Anisotropic two-mode Rabi model with a Stark term and a Kerr term: fifth level of a sector

A doublet (σz = ±1, σ₊ = σ₋† = |↑⟩⟨↓|) couples to untruncated oscillators a and b. In units of a's quantum,
H = a†a + b†b + 0.1σz − 0.5σz a†a + 0.02a†²a² + 0.3(abσ₊ + a†b†σ₋) + 0.1(a†b†σ₊ + abσ₋).
Enclose the fifth-lowest eigenvalue E among the states that H connects to |0,0,↓⟩ (no quanta in a, none in b).

Bounds are rounded outwards (lower ones down, upper ones up). Gaps and percentage errors come from the printed numbers.

abσ₊ annihilates |0,0,↓⟩, and a†b†σ₊ and a†b†σ₋ alternately generate |0,0,↓⟩, |1,1,↑⟩, |2,2,↓⟩, |3,3,↑⟩, |4,4,↓⟩, …. In this chain d(n) = ⟨n|H|n⟩ and β(n) = ⟨n−1|H|n⟩², counting sites from 0.
|2j,2j,↓⟩: d(2j) = 2j + 2j − 0.1 + 0.5(2j) + 0.02(2j)(2j−1) = 0.08j² + 4.96j − 0.1, β(2j) = 0.09(2j)².
|2j+1,2j+1,↑⟩: d(2j+1) = (2j+1) + (2j+1) + 0.1 − 0.5(2j+1) + 0.02(2j+1)(2j) = 0.08j² + 3.04j + 1.6, β(2j+1) = 0.01(2j+1)².
Thus d = −0.1, 1.6, 4.94, 4.72, 10.14, 8, 15.5, 11.44, … and β = 0, 0.01, 0.36, 0.09, 1.44, 0.25, 3.24, 0.49, ….

For any weight q > 0, a link can lower the energy by at most qψ(n)² + (β/q)ψ(n−1)², by a completed square. So H ≥ diag R, with R(n) = d(n) − q(n) − β(n+1)/q(n+1) and q(0) = 0. For the tail, q(2j) = 1.25(2j) and q(2j+1) = 0.4(2j+1) give
R(2j) = 0.08j² + 4.96j − 0.1 − 1.25(2j) − 0.025(2j+1) = 0.08j² + 2.41j − 0.125,
R(2j+1) = 0.08j² + 3.04j + 1.6 − 0.4(2j+1) − 0.072(2j+2) = 0.08j² + 2.096j + 1.056.
Beyond site 8, R(n) ≥ R(9) = 10.72 ≥ x = 7.507, so there the pivots of H − x, eliminated inwards by p(n) = d(n) − x − β(n+1)/p(n+1), are at least q(n). From q(9) = 3.6, rounding down:
p(8): 13.513 − 0.81/3.6 → 13.288
p(7): 3.933 − 5.76/13.288 → 3.499
p(6): 7.993 − 0.49/3.499 → 7.852
p(5): 0.493 − 3.24/7.852 → 0.08
p(4): 2.633 − 0.25/0.08 → −0.492
p(3): −2.787 + 1.44/0.492 → 0.139
p(2): −2.567 − 0.09/0.139 → −3.215
p(1): −5.907 + 0.36/3.215 → −5.796
p(0): −7.607 + 0.01/5.796 → −7.606
With four negative pivots, Sylvester's law of inertia allows at most four levels below x, so E ≥ 7.507.

Cutting the chain after site 8 can only raise each level (Ritz). At x = 7.509, rounding up:
p(8): 13.511 → 13.511
p(7): 3.931 − 5.76/13.511 → 3.505
p(6): 7.991 − 0.49/3.505 → 7.852
p(5): 0.491 − 3.24/7.852 → 0.079
p(4): 2.631 − 0.25/0.079 → −0.533
p(3): −2.789 + 1.44/0.533 → −0.087
p(2): −2.569 + 0.09/0.087 → −1.534
p(1): −5.909 + 0.36/1.534 → −5.674
p(0): −7.609 + 0.01/5.674 → −7.607
Five are negative, so E < 7.509.

Likewise, with more digits and enough sites to converge, for levels 1 to 6:
level | uncoupled | lower | upper
1 | −0.1 | −0.1062 | −0.1061
2 | 1.6 | 1.5006 | 1.5007
3 | 4.72 | 4.3444 | 4.3445
4 | 4.94 | 5.1630 | 5.1631
5 | 8 | 7.5081 | 7.5082
6 | 10.14 | 10.4668 | 10.4669
Levels 3 and 4 stay at least 0.818 apart.

Levels 4 to 6 have the mean spacing D ≈ 2.65. Each row is a separate certificate, whose pivots keep more digits than the worked ones.
last site kept | lower (pivots) | upper (chain cut there) | gap/D | time
4 | 5.56 (tail) | 10.40 | 1.8 | 5 ms
5 | 7.48 | 7.91 | 0.16 | 5 ms
6 | 7.5064 | 7.5149 | 0.0032 | 5 ms
7 | 7.5078 | 7.5089 | 4.2e-4 | 5 ms
9 | 7.50812627 | 7.50812698 | 2.7e-7 | 5 ms
10 | 7.5081265274 | 7.5081265344 | 2.6e-9 | 5 ms
(tail): set by the least R further out.

The uncertified eigenvector's largest weights are 92.2% on |5,5,↑⟩, 4.8% on |6,6,↓⟩ and 2.3% on |4,4,↓⟩, with ⟨a†a⟩ ≈ 5.02, ⟨b†b⟩ ≈ 5.02 and ⟨σz⟩ ≈ 0.857. Second-order perturbation theory about site 5 gives 8 − 0.25/2.14 − 3.24/7.5 ≈ 7.4512, which is too low by 2.1% of D.